Exactly solvable pieces for the spin-5/2 Heisenberg model on the centred pyrochlore lattice, J = (1, 2/3)

Spins 5/2 sit on the infinite centred pyrochlore lattice (an extra site inside every tetrahedron). Its 3D cell has six sites (A1 to A4, B1, B2), and A2(0,1,0) is A2 shifted by (0,1,0) cells. Each cell's 20 bonds form two symmetry classes:
class 1, J₁ = 1: A1–A2, A1–A2(0,1,0), A1–A3, A1–A3(1,0,0), A1–A4, A1–A4(0,0,−1), A2–A3, A2–A3(1,−1,0), A2–A4, A2–A4(0,−1,−1), A3–A4, A3–A4(−1,0,−1) (making a connected net)
class 2, J₂ = 2/3: A1–B1, A1–B2, A2–B1(0,−1,0), A2–B2, A3–B1(−1,0,0), A3–B2, A4–B1(0,0,1), A4–B2 (spokes, making a connected net)
H = Σ J Sᵢ·Sⱼ counts each bond once, with ħ = 1. Bound the ground-state energy per site, e.

Decimal bounds are rounded outwards (lower ones down, upper ones up). Gaps and percentages come from the printed numbers.

Let cₖ be the mean of ⟨S·S⟩ over class k. The classes have 2 and 4/3 bonds per site, so e = 2c₁ + (8/9)c₂. An operator inequality on a small piece, averaged over its symmetry copies, constrains c₁ and c₂ in any state. Minimizing e under such constraints gives a lower bound. A piece's sites are numbered as listed, and a sum of spins shares its letter with its quantum number.

Single bonds allow −35/4 ≤ c₁, c₂ ≤ 25/4, so e ≥ −455/18, with the optimum c = (−35/4, −35/4).

Stars.
(a) On the four-arm star {B1, A1, A2(0,1,0), A3(1,0,0), A4(0,0,−1)}, K = S₂+S₃+S₄+S₅ and T = S₁+K give S₁·K = (1/2)T(T+1) − (1/2)K(K+1) − 35/8, with minimum −55/2 at (K, T) = (10, 15/2) (next −25 at (9, 13/2), then −45/2 at (8, 11/2)). Its four bonds of class 2 give 4c₂ ≥ −55/2, which the last optimum's −35 violates.
(b) On the eight-arm star {A1, A2, A3, A4, B1, B2, A2(0,1,0), A3(1,0,0), A4(0,0,−1)}, K = S₂+…+S₉ and T = S₁+K give S₁·K = (1/2)T(T+1) − (1/2)K(K+1) − 35/8, with minimum −105/2 at (K, T) = (20, 35/2) (next −50 at (19, 33/2), then −95/2 at (18, 31/2)). Its bonds 1–2, 1–3, 1–4, 1–7, 1–8, 1–9 (class 1) and 1–5, 1–6 (class 2) give 6c₁ + 2c₂ ≥ −105/2, which the last optimum's −70 violates.
By (a) and (b), e = (1/18)(4c₂) + (1/3)(6c₁ + 2c₂) ≥ −55/36 − 35/2 = −685/36, now at c = (−155/24, −55/8).

Simplices.
(c) On the tetrahedron {A1, A2, A3, A4}, T = S₁+S₂+S₃+S₄ gives S₁·S₂ + S₁·S₃ + S₁·S₄ + S₂·S₃ + S₂·S₄ + S₃·S₄ = (1/2)T(T+1) − 35/2, with minimum −35/2 at T = 0 (next −33/2 at 1, then −29/2 at 2). Its six bonds of class 1 give 6c₁ ≥ −35/2, which the last optimum's −155/4 violates.
(d) On the 5-site simplex {A1, A2, A3, A4, B2}, T = S₁+…+S₅ gives (the sum of all pairs' products among S₁, S₂, S₃, S₄, S₅) = (1/2)T(T+1) − 175/8, with minimum −43/2 at T = 1/2 (next −20 at 3/2, then −35/2 at 5/2). Its bonds 1–2, 1–3, 1–4, 2–3, 2–4, 3–4 (class 1) and 1–5, 2–5, 3–5, 4–5 (class 2) give 6c₁ + 4c₂ ≥ −43/2, which the last optimum's −265/4 violates.
By (c) and (d), e = (1/9)(6c₁) + (2/9)(6c₁ + 4c₂) ≥ −35/18 − 43/9 = −121/18, now at c = (−35/12, −1).

Complete multipartite pieces gain nothing, as c = (−35/12, −1) still satisfies all 4 inequalities kept for these pieces, which aren't listed here.

Pieces with weighted inner bonds.
(e) On the 7-site piece {A1, A2, A3, A4, A2(0,1,0), A3(1,0,0), A4(0,0,−1)}, K = S₂+S₃+S₄, L = S₅+S₆+S₇, M = K+L and T = S₁+M give 7S₁·M + 5(S₅·S₆ + S₅·S₇ + S₆·S₇) + 5(S₂·S₃ + S₂·S₄ + S₃·S₄) = (7/2)T(T+1) − (7/2)M(M+1) + (5/2)L(L+1) + (5/2)K(K+1) − 1295/8, with minimum −385/2 at (K, L, M, T) = (5/2, 5/2, 5, 5/2), (5/2, 7/2, 6, 7/2) and (7/2, 7/2, 7, 9/2) (next −375/2), up to swapping like groups of sites. Its twelve bonds of class 1, counted with their weights, give 72c₁ ≥ −385/2, which the last optimum's −210 violates.
(f) On the 9-site piece {A1, A2, A3, A4, B2, B1, A2(0,1,0), A3(1,0,0), A4(0,0,−1)}, K = S₂+S₃+S₄+S₅, L = S₆+S₇+S₈+S₉, M = K+L and T = S₁+M give 8S₁·M + 5(S₆·S₇ + S₆·S₈ + S₆·S₉ + S₇·S₈ + S₇·S₉ + S₈·S₉) + 5(S₂·S₃ + S₂·S₄ + S₂·S₅ + S₃·S₄ + S₃·S₅ + S₄·S₅) = 4T(T+1) − 4M(M+1) + (5/2)L(L+1) + (5/2)K(K+1) − 210, with minimum −255 at (K, L, M, T) = (3, 3, 6, 7/2), (3, 4, 7, 9/2) and (4, 4, 8, 11/2) (next −250), up to swapping like groups of sites. Its twelve class-1 and eight class-2 bonds, counted with their weights, give 78c₁ + 46c₂ ≥ −255, which the last optimum's −547/2 violates.
By (e) and (f), e = (17/2484)(72c₁) + (4/207)(78c₁ + 46c₂) ≥ −6545/4968 − 340/69 = −31025/4968, now at c = (−385/144, −1115/1104).

Trial states give upper bounds.
Point the spins in a plane, with A1 at 0°, A2 at 150°, A3 at 270°, A4 at 150°, B1 at 210°, B2 at 0°, and turn them by 0°, 0° and 90° per cell along the three axes. Then c₁ = (25/48)cos 0° + (25/48)cos 60° + (25/16)cos 90° + (25/16)cos 120° + (25/12)cos 150° and c₂ = (25/32)cos 0° + (25/16)cos 60° + (25/32)cos 90° + (25/8)cos 150°, so e ≤ −4.6251.
Put A3 and A4 down and A1, A2, B1 and B2 up in every cell. Then 8 of 12 and 4 of 8 bonds are antiparallel, so c = (−25/12, 0) and e ≤ −25/6 < −4.1666.
On each antiparallel bond, with i up and j down, now apply exp(−2iθ SˣᵢSʸⱼ), and write s = sin θ, u = cos θ. These gates commute, and a partner of spin S shortens a site's mean spin by u^(2S). Summing 2S over a site's partners gives m = 20 (A1, A2), 30 (A3, A4) and 10 (B1, B2). With g = uᵐ⁻¹, a gated bond's ⟨S·S⟩ is multiplied by gᵢgⱼ + s(gᵢ + gⱼ), and any other's by u^(2S) for each partner that its ends don't share:
  c₁ = (25/24)u²⁰ + (25/24)u³⁰ − (25/6)u⁴⁸ − (25/6)su¹⁹ − (25/6)su²⁹
  c₂ = (25/8)u¹⁰ − (25/8)u³⁸ − (25/8)su⁹ − (25/8)su²⁹
At s = 0.06, c ≈ (−2.30845, −0.21131) and e ≤ −4.8047.
Or isolate the two-arm star {A1, B1, B2} and the triangle {A2, A3, A4}, repeated in every cell. Rotation-averaged ground states make all other bonds vanish. On {A1, B1, B2}, K = S₂+S₃ and T = S₁+K give (2/3)S₁·K = (1/3)T(T+1) − (1/3)K(K+1) − 35/12, with minimum −10 at (K, T) = (5, 5/2). On {A2, A3, A4}, T = S₁+S₂+S₃ gives S₁·S₂ + S₁·S₃ + S₂·S₃ = (1/2)T(T+1) − 105/8, with minimum −51/4 at T = 1/2. So e ≤ (−10 − 51/4)/6 = −91/24 < −3.7916.

Each row keeps the pieces above it, except in the last column. Gaps run from the exact fractions above to the −4.8047 of the gated state, relative to its magnitude.
pieces added | inequalities kept for these pieces (the strongest for each left side) | e ≥ | gap | e ≥ from these and single bonds
single bonds | 4 | −25.2778 | 426% | −25.2778
stars | 6 | −19.0278 | 296% | −19.0278
simplices | 4 | −6.7223 | 40% | −6.7223
complete multipartite pieces | 4 | −6.7223 | 40% | −9.8889
pieces with weighted inner bonds | 331 | −6.2450 | 30% | −6.2450
The last column also rests on:
  4c₁ ≥ −30, from equal weights on the square {A1, A2, A3, A4} (opposite corners first)
  6c₁ + 3c₂ ≥ −111/4, from equal weights on the triangular bipyramid {A2(0,1,0), A3(1,0,0), A4(0,0,−1), A1, B1}
  for complete multipartite pieces, e = (1/18)(4c₁) + (8/27)(6c₁ + 3c₂) ≥ −5/3 − 74/9 = −89/9
Of the inequalities kept in all rows together, 337 aren't printed above, as no bound in the table needs them.

So −6.2450 ≤ e ≤ −4.8047. The gated state leaves slack 26.2916 in (e) and 65.2206 in (f). Multiplied by 17/2484 and 4/207, that is 12% and 88% of the gap of 1.4403. With e ≤ −4.8047, single bonds and the lettered inequalities force −2.674 ≤ c₁ ≤ −0.040; −5.315 ≤ c₂ ≤ 0.611.

Varying J₂ alone also uses:
  6c₁ + 8c₂ ≥ −65/2, from weights 2 (1–2, 1–3, 1–4, 1–5) and 1 (2–3, 2–4, 2–5, 3–4, 3–5, 4–5) on the 5-site simplex {B1, A1, A2(0,1,0), A3(1,0,0), A4(0,0,−1)}
  30c₁ + 32c₂ ≥ −275/2, from weights 8 (1–2, 1–3, 1–4, 1–5) and 5 (2–3, 2–4, 2–5, 3–4, 3–5, 4–5) on the 5-site simplex {B1, A1, A2(0,1,0), A3(1,0,0), A4(0,0,−1)}
  66c₁ + 42c₂ ≥ −220, from weights 6 (1–2, 1–3, 1–4, 1–5, 1–6, 1–7, 1–8, 1–9) and 5 (2–3, 2–4, 2–5, 3–4, 3–5, 4–5, 6–7, 6–8, 6–9, 7–8, 7–9, 8–9) on the 9-site piece {A1, A2, A3, A4, B2, B1, A2(0,1,0), A3(1,0,0), A4(0,0,−1)}
The bound is then a broken line:
J₂ | optimal c | e ≥
0 to 23/26 | (−385/144, −1115/1104) | −385/72 − (1115/828)J₂
23/26 to 21/22 | (−59/24, −11/8) | −59/12 − (11/6)J₂
21/22 to 8/5 | (−1265/852, −825/284) | −1265/426 − (275/71)J₂
8/5 to 2 | (−5/4, −25/8) | −5/2 − (25/6)J₂